A ladder of bounds on the lowest ¹A′, ³A′ and ³A″ levels of HeH₃³⁺ (tall pyramid, R = 1.5 bohr)

Two electrons move in the continuum around fixed nuclei: He, H(2) and H(3) form an equilateral triangle of side R, and H(1) is 3R/2 from each of them, where R = 1.5. In atomic units Ĥ = h₁ + h₂ + 1/r₁₂, with h = −∇²/2 − 1/r_H(1) − 2/r_He − 1/r_H(2) − 1/r_H(3). Energies omit the nuclear repulsion, 1/1.5 + 2·2/1.5 + 2·1/2.25 + 2/2.25 ≈ 5.111. The point group is Cs, with H(1) at (−0.80, 1.47, 0), He at (−0.34, −0.73, 0), H(2) at (0.73, 0, 0.75) and H(3) at (0.73, 0, −0.75). In each of the sectors ¹A′ (totally symmetric), ³A′ and ³A″ (transforming like z), the levels are E₀ ≤ E₁ ≤ …, with each multiplet counted once. Enclose E₀.

Bounds are rounded outwards (lower ones and ρ down, upper ones up). Percentage gaps come from the printed numbers.

The simplest bound unites the centres. With the hydrogen-like g_A = −∇²/2 − 5/r_A, h = (1/5)g_H(1) + (2/5)g_He + (1/5)g_H(2) + (1/5)g_H(3), so dropping the repulsion and filling each g's shells gives at least −25 for singlets (1s²) and −15.625 for triplets (1s 2s). The states of h below −1.01 are counted by the eigenvalues above 1 of its Birman–Schwinger kernel. Expanding that in 1540 Sturmians, with a bound on the rest, shows that eigenvalue number 14 is at most 0.931, so there are only 13: 9×a′ + 4×a″. Gaussian orbitals |i⟩ approximate those, and 5×a′ + 2×a″ more allow for correlation. Bounds on their residuals prove h ≥ Σ eᵢ|i⟩⟨i| − 1.01(1 − P), where P projects on all 20. These are the main ones used below, with their radius about the centre of charge, their mean inverse distance from each kind of centre (which shows where they sit) and their e:

orbital | √⟨r²⟩ | ⟨1/r_H(1)⟩ | ⟨1/r_He⟩ | ⟨1/r_H(2)⟩ | e
1a′ | 1.06 | 0.47 | 1.86 | 0.78 | −3.876
2a′ | 1.43 | 0.53 | 0.98 | 0.93 | −2.590
3a′ | 1.75 | 0.97 | 0.59 | 0.59 | −2.215
1a″ | 1.61 | 0.44 | 0.68 | 0.89 | −2.200
4a′ | 2.4 | 0.43 | 0.63 | 0.49 | −1.619
5a′ | 2.3 | 0.64 | 0.59 | 0.46 | −1.449
2a″ | 2.4 | 0.38 | 0.53 | 0.55 | −1.325
3a″ | 2.6 | 0.48 | 0.45 | 0.44 | −1.269
4a″ | 3.5 | 0.29 | 0.37 | 0.41 | −1.075

¹A′ has 14·15/2 (a′⊗a′) + 6·7/2 (a″⊗a″) = 126 configurations. ³A′ has 14·13/2 (a′⊗a′) + 6·5/2 (a″⊗a″) = 106 configurations. ³A″ has 14·6 (a′⊗a″) = 84 configurations. Without repulsion a configuration has its bare energy, the sum of its e. A state with an electron outside P is only known to lie above −3.876 − 1.01 = −4.886, a ceiling on every bound from these orbitals. Bazley's projection restores part of the repulsion: by Cauchy–Schwarz, 1/r₁₂ is at least the operator that is (Q r₁₂ Q)⁻¹ on a set Q of configurations and 0 elsewhere, so that replacement lowers every level.

Alone in Q, a configuration is lifted by 1/⟨r₁₂⟩, which is less than its true ⟨1/r₁₂⟩, while the others stay at their bare energies. The lowest few are:

sector | configuration | bare | ⟨r₁₂⟩ | bare + 1/⟨r₁₂⟩ | ⟨1/r₁₂⟩
¹A′ | (1a′)² | −3.876 − 3.876 = −7.752 | 1.144 | −6.88 | 1.18
¹A′ | 1a′ 2a′ | −3.876 − 2.590 = −6.466 | 1.490 | −5.79 | 0.950
¹A′ | 1a′ 3a′ | −3.876 − 2.215 = −6.091 | 1.934 | −5.57 | 0.653
¹A′ | 1a′ 4a′ | −3.876 − 1.619 = −5.495 | 2.205 | −5.04 | 0.627
³A′ | 1a′ 2a′ | −3.876 − 2.590 = −6.466 | 1.859 | −5.93 | 0.616
³A′ | 1a′ 3a′ | −3.876 − 2.215 = −6.091 | 2.112 | −5.62 | 0.545
³A′ | 1a′ 4a′ | −3.876 − 1.619 = −5.495 | 2.298 | −5.06 | 0.514
³A′ | 1a′ 5a′ | −3.876 − 1.449 = −5.325 | 2.376 | −4.90 | 0.499
³A″ | 1a′ 1a″ | −3.876 − 2.200 = −6.076 | 1.904 | −5.55 | 0.605
³A″ | 1a′ 2a″ | −3.876 − 1.325 = −5.201 | 2.367 | −4.78 | 0.497
³A″ | 1a′ 3a″ | −3.876 − 1.269 = −5.145 | 2.701 | −4.77 | 0.434
³A″ | 1a′ 4a″ | −3.876 − 1.075 = −4.951 | 3.376 | −4.65 | 0.357

With Q made of all configurations of the lowest orbitals (17 s in all), each sector's first two levels are bounded as follows:

orbitals | size of Q in ¹A′ | E₀ ≥ | E₁ ≥ | size of Q in ³A′ | E₀ ≥ | E₁ ≥ | size of Q in ³A″ | E₀ ≥ | E₁ ≥
1 | 1 | −6.878 | −6.466 | 0 | −6.466 | −6.091 | 0 | −6.076 | −5.201
2 | 3 | −6.855 | −6.091 | 1 | −6.091 | −5.929 | 0 | −6.076 | −5.201
3 | 6 | −6.851 | −5.747 | 3 | −5.929 | −5.615 | 0 | −6.076 | −5.201
4 | 7 | −6.846 | −5.745 | 3 | −5.929 | −5.615 | 3 | −5.551 | −5.201
6 | 16 | −6.826 | −5.739 | 10 | −5.921 | −5.604 | 5 | −5.544 | −5.201
9 | 27 | −6.823 | −5.724 | 18 | −5.913 | −5.603 | 18 | −5.538 | −4.951
13 | 55 | −6.818 | −5.712 | 42 | −5.908 | −5.594 | 36 | −5.529 | ceiling
16 | 88 | −6.790 | −5.696 | 72 | −5.896 | −5.588 | 48 | −5.523 | ceiling
20 | 126 | −6.773 | −5.666 | 106 | −5.889 | −5.585 | 84 | −5.517 | ceiling

For a normalized ψ of K symmetrized correlated Gaussians, λ = ⟨Ĥ⟩ is an upper bound and r = (Ĥ − λ)ψ is the residual. If λ < ρ ≤ E₁, then (Ĥ − E₀)(Ĥ − ρ) ≥ 0, which gives Temple's E₀ ≥ λ − ‖r‖²/(ρ − λ). Even with half its kinetic energy, h is certified to stay above −6.3. So with T the electrons' kinetic energy and any s > 0, Ĥ + c ≥ (T + s)/2 for c = 12.6 + s/2. Dividing the product by Ĥ + c discounts the residual's short wavelengths, and gives the weighted bound E₀ ≥ λ − μ(ρ + c)/(ρ − λ) for a certified μ ≥ 2⟨r|(T + s)⁻¹|r⟩. Both norms are rounded up far enough to cover the rounding of λ.

¹A′ has ρ = −5.666, s = 2 and c = 13.6:

K | λ | ‖r‖² | μ | Temple's bound | weighted bound | seconds
4 | −6.664 | 4.55 | 0.0930 | −11.23 | −7.404 | 0.3
8 | −6.691 | 3.12 | 0.0349 | −9.74 | −6.962 | 0.6
16 | −6.7053 | 2.13 | 0.00962 | −8.76 | −6.7788 | 1.3
32 | −6.7087 | 0.837 | 0.00180 | −7.512 | −6.7224 | 2.8
64 | −6.70935 | 0.355 | 0.000246 | −7.050 | −6.71123 | 6.7
128 | −6.709434 | 0.114 | 2.88×10⁻⁵ | −6.819 | −6.709653 | 21
256 | −6.7094432 | 0.0750 | 4.12×10⁻⁶ | −6.7814 | −6.7094746 | 81

In the last row ρ − λ = 1.0434432, so the weighted bound subtracts 4.12×10⁻⁶·7.934/1.0434432 ≤ 0.0000314.

³A′ has ρ = −5.585, s = 2 and c = 13.6:

K | λ | ‖r‖² | μ | Temple's bound | weighted bound | seconds
4 | −5.794 | 4.30 | 0.107 | −26.4 | −9.898 | 0.2
8 | −5.842 | 3.68 | 0.0617 | −20.2 | −7.767 | 0.5
16 | −5.865 | 2.27 | 0.0178 | −13.98 | −6.375 | 1
32 | −5.8727 | 1.12 | 0.00287 | −9.77 | −5.9527 | 2.4
64 | −5.8737 | 0.560 | 0.000548 | −7.82 | −5.8890 | 6.3
128 | −5.87395 | 0.203 | 7.76×10⁻⁵ | −6.577 | −5.87611 | 21
256 | −5.873976 | 0.0900 | 1.07×10⁻⁵ | −6.186 | −5.874273 | 81

In the last row ρ − λ = 0.288976, so the weighted bound subtracts 1.07×10⁻⁵·8.015/0.288976 ≤ 0.000297.

³A″ has ρ = −4.886, s = 2 and c = 13.6:

K | λ | ‖r‖² | μ | Temple's bound | weighted bound | seconds
4 | −5.447 | 3.25 | 0.0841 | −11.25 | −6.754 | 0.2
8 | −5.479 | 1.94 | 0.0319 | −8.76 | −5.948 | 0.4
16 | −5.491 | 1.61 | 0.0103 | −8.16 | −5.640 | 1.1
32 | −5.4947 | 0.686 | 0.00191 | −6.63 | −5.5221 | 2.4
64 | −5.49547 | 0.301 | 0.000328 | −5.990 | −5.50016 | 6.4
128 | −5.495584 | 0.168 | 6.80×10⁻⁵ | −5.772 | −5.496557 | 21
256 | −5.495607 | 0.0632 | 1.40×10⁻⁵ | −5.600 | −5.495808 | 83

In the last row ρ − λ = 0.609607, so the weighted bound subtracts 1.40×10⁻⁵·8.714/0.609607 ≤ 0.000201.

Here are the lower bounds together. In brackets is each one's gap to the best upper bound, relative to the ionization energy (the ion's ground energy, from a separate trial function, less this level's upper bound: −3.875 + 6.709 = 2.834 for ¹A′, −3.875 + 5.873 = 1.998 for ³A′, −3.875 + 5.495 = 1.620 for ³A″).

method | ¹A′ | ³A′ | ³A″
united centres | −25 (645%) | −15.625 (488%) | −15.625 (625%)
bare | −7.752 (37%) | −6.466 (30%) | −6.076 (36%)
Bazley, one configuration | −6.878 (5.9%) | −6.091 (11%) | −5.551 (3.4%)
Bazley, 20 orbitals | −6.773 (2.2%) | −5.889 (0.75%) | −5.517 (1.3%)
Temple | −6.7814 (2.5%) | −6.186 (16%) | −5.600 (6.4%)
weighted | −6.7094746 (0.0011%) | −5.874273 (0.015%) | −5.495808 (0.012%)
E₀ ∈ | [−6.7094746, −6.7094432] | [−5.874273, −5.873976] | [−5.495808, −5.495607]

³A′ − ¹A′ is in [0.8351702, 0.8354986], and the first row whose bound on ³A′ proves that order is "bare". ³A″ − ¹A′ is in [1.2136352, 1.2138676], and the first row whose bound on ³A″ proves that order is "bare". Adding at least 5.111 for the centres puts ¹A′ above −1.599, at least 1.248 above separated ground-state He + H⁺ + H⁺ + H⁺ (at most −(2 − 5/16)² ≤ −2.847, by a screened 1s² trial function). Adding at least 5.111 for the centres puts ³A′ above −0.764, at least 1.736 above separated ground-state He⁺ + H + H⁺ + H⁺ (−2 − 1/2 = −2.5). The lowest triplet is ³A′, as the same methods give ³A″ ≥ −5.495808. The last trial functions have these means, which are not bounds (Σ runs over the electrons, and equivalent centres are averaged):

state | kinetic energy | r₁₂ | 1/r₁₂ | Σ1/r_H(1) | Σ1/r_He | Σ1/r_H(2)
¹A′ | 2.916 | 1.41 | 0.916 | 0.969 | 3.165 | 1.621
³A′ | 3.335 | 2.02 | 0.565 | 1.046 | 2.736 | 1.628
³A″ | 2.958 | 2.08 | 0.552 | 0.907 | 2.432 | 1.617